28 free fermions in a polyomino of 16 squares

· A · · ·
B C · · ·
D E F G H
I J K L M
N O P · ·

A to P are unit squares. Spinless fermions fill the lowest 28 levels λₙ of the continuum −∇² in their union, which has hard walls. Bound each level and the total energy. Which level is sin πx sin πy?

Bounds are rounded outwards (lower ones down, upper ones up). Gaps and percentages come from the printed bounds.

With area 16, the Li–Yau bound on the sum is 2π×28²/16 ≥ 307.8. Cutting the region into rectangles, and freeing each side that isn't entirely wall, lowers every level. A rectangle's levels are π² times the sum of (half-waves/length)² along x and y:

piece | size | hard on | levels/π²
AC | 1×2 | right, top | (1/2)² + (1/4)² = 5/16; (1/2)² + (3/4)² = 13/16; (1/2)² + (5/4)² = 29/16; (3/2)² + (1/4)² = 37/16; too high: (3/2)² + (3/4)² = 45/16
B | 1×1 | left, top | (1/2)² + (1/2)² = 1/2; too high: (1/2)² + (3/2)² = 5/2
DEFIJKNOP | 3×3 | left, bottom | (1/6)² + (1/6)² = 1/18; (1/6)² + (1/2)² = 5/18; (1/2)² + (1/6)² = 5/18; (1/2)² + (1/2)² = 1/2; (1/6)² + (5/6)² = 13/18; (5/6)² + (1/6)² = 13/18; (1/2)² + (5/6)² = 17/18; (5/6)² + (1/2)² = 17/18; (1/6)² + (7/6)² = 25/18; (5/6)² + (5/6)² = 25/18; (7/6)² + (1/6)² = 25/18; (1/2)² + (7/6)² = 29/18; (7/6)² + (1/2)² = 29/18; (5/6)² + (7/6)² = 37/18; (7/6)² + (5/6)² = 37/18; (1/6)² + (3/2)² = 41/18; (3/2)² + (1/6)² = 41/18; too high: (1/2)² + (3/2)² = 5/2
GHLM | 2×2 | right, bottom, top | (1/4)² + (1/2)² = 5/16; (3/4)² + (1/2)² = 13/16; (1/4)² + 1 = 17/16; (3/4)² + 1 = 25/16; (5/4)² + (1/2)² = 29/16; (1/4)² + (3/2)² = 37/16; too high: (5/4)² + 1 = 41/16

Hard partitions raise every level:

piece | size | levels/π²
A, P | 1×1 | 1 + 1 = 2; too high: 1 + 2² = 5
BCDEIJNO | 2×4 | (1/2)² + (1/4)² = 5/16; (1/2)² + (1/2)² = 1/2; (1/2)² + (3/4)² = 13/16; 1 + (1/4)² = 17/16; (1/2)² + 1 = 5/4; 1 + (1/2)² = 5/4; 1 + (3/4)² = 25/16; (1/2)² + (5/4)² = 29/16; 1 + 1 = 2; (3/2)² + (1/4)² = 37/16; (1/2)² + (3/2)² = 5/2; (3/2)² + (1/2)² = 5/2; 1 + (5/4)² = 41/16; (3/2)² + (3/4)² = 45/16; 1 + (3/2)² = 13/4; (3/2)² + 1 = 13/4; too high: (1/2)² + (7/4)² = 53/16
FGHKLM | 3×2 | (1/3)² + (1/2)² = 13/36; (2/3)² + (1/2)² = 25/36; (1/3)² + 1 = 10/9; 1 + (1/2)² = 5/4; (2/3)² + 1 = 13/9; 1 + 1 = 2; (4/3)² + (1/2)² = 73/36; (1/3)² + (3/2)² = 85/36; (2/3)² + (3/2)² = 97/36; (4/3)² + 1 = 25/9; (5/3)² + (1/2)² = 109/36; 1 + (3/2)² = 13/4; too high: (5/3)² + 1 = 34/9

Crouzeix–Raviart levels μₙ on triangles of diameter at most h give 1/λₙ ≤ 1/μₙ + (0.1893h)² (Liu). This proves λ₃₃ ≥ 32.6, which lets the Lehmann–Goerisch method turn 32 piecewise polynomial Ritz functions into lower bounds. Level by level, there are four lower bounds and two upper ones:

n | ≥ cut | ≥ enclosing 5×5 box | ≥ Liu | ≥ Lehmann | ≤ Ritz | ≤ partitioned
1 | 0.54 | 0.78 | 1.71 | 1.72094 | 1.72095 | 3.09
2 | 2.74 | 1.97 | 3.33 | 3.34685 | 3.34686 | 3.57
3 | 2.74 | 1.97 | 4.01 | 4.02900 | 4.02901 | 4.94
4 | 3.08 | 3.15 | 5.17 | 5.19280 | 5.19281 | 6.86
5 | 3.08 | 3.94 | 6.48 | 6.51315 | 6.51317 | 8.02
6 | 4.93 | 3.94 | 7.73 | 7.75840 | 7.75841 | 10.49
7 | 4.93 | 5.13 | 8.43 | 8.48484 | 8.48486 | 10.97
8 | 7.12 | 5.13 | 10.20 | 10.26612 | 10.26614 | 12.34
9 | 7.12 | 6.71 | 10.89 | 10.95603 | 10.95605 | 12.34
10 | 8.01 | 6.71 | 11.25 | 11.31396 | 11.31397 | 12.34
11 | 8.01 | 7.10 | 11.66 | 11.73309 | 11.73311 | 14.26
12 | 9.32 | 7.89 | 12.99 | 13.06249 | 13.06251 | 15.43
13 | 9.32 | 7.89 | 14.09 | 14.17372 | 14.17374 | 17.89
14 | 10.48 | 9.86 | 14.96 | 15.05843 | 15.05845 | 19.74
15 | 13.70 | 9.86 | 16.06 | 16.17371 | 16.17373 | 19.74
16 | 13.70 | 10.26 | 16.47 | 16.59515 | 16.59517 | 19.74
17 | 13.70 | 10.26 | 17.57 | 17.71639 | 17.71641 | 19.74
18 | 15.42 | 11.44 | 19.60 | 19.73920 | 19.73921 | 20.02
19 | 15.90 | 11.44 | 19.60 | 19.80004 | 19.80011 | 22.83
20 | 15.90 | 12.63 | 20.27 | 20.45676 | 20.45681 | 23.31
21 | 17.88 | 13.42 | 21.32 | 21.52072 | 21.52077 | 24.68
22 | 17.88 | 13.42 | 23.04 | 23.29733 | 23.29743 | 24.68
23 | 20.28 | 14.60 | 23.12 | 23.37337 | 23.37351 | 25.30
24 | 20.28 | 14.60 | 24.03 | 24.27311 | 24.27333 | 26.60
25 | 22.48 | 15.79 | 24.84 | 25.08699 | 25.08726 | 27.42
26 | 22.48 | 15.79 | 25.36 | 25.64450 | 25.64477 | 27.76
27 | 22.82 | 16.18 | 26.66 | 26.99796 | 26.99826 | 29.89
28 | 22.82 | 16.18 | 27.75 | 28.07444 | 28.07516 | 32.08

Below, bracketing sums the cut and partitioned columns, and the finer Liu row and the last row sum theirs. The other rows are separate runs. Rows with a polynomial degree use Lehmann–Goerisch and Ritz, on meshes that are plain or graded towards the re-entrant corners. Liu's totals are compared with the last upper bound.

method | size | total ≥ | total ≤ | gap/upper | time
bracketing | 4 and 4 pieces | 336 | 497 | 32% | –
Liu, h = 0.35 | 728 edges | 382.5 | – | 12% | 0.1 s
Liu, h = 0.088 | 12128 edges | 428.5 | – | 0.89% | 3.1 s
degree 2 | 217 functions | no bound, as Ritz value 32 is 33.19 | 448.5 | – | 20 ms
degree 3 | 517 functions | 429.5 | 433.3 | 0.88% | 80 ms
degree 3, graded | 823 functions | 430.5 | 433.0 | 0.58% | 0.1 s
degree 5, graded | 3241 functions | 432.3594 | 432.3620 | 0.00060% | 0.4 s

The function sin πx sin πy vanishes on every grid line, so 2π² = 19.739… is an exact level. Only the enclosure of λ₁₈ contains it, so it is that level, and simple. It has 16 nodal domains, where Courant's theorem allows 18.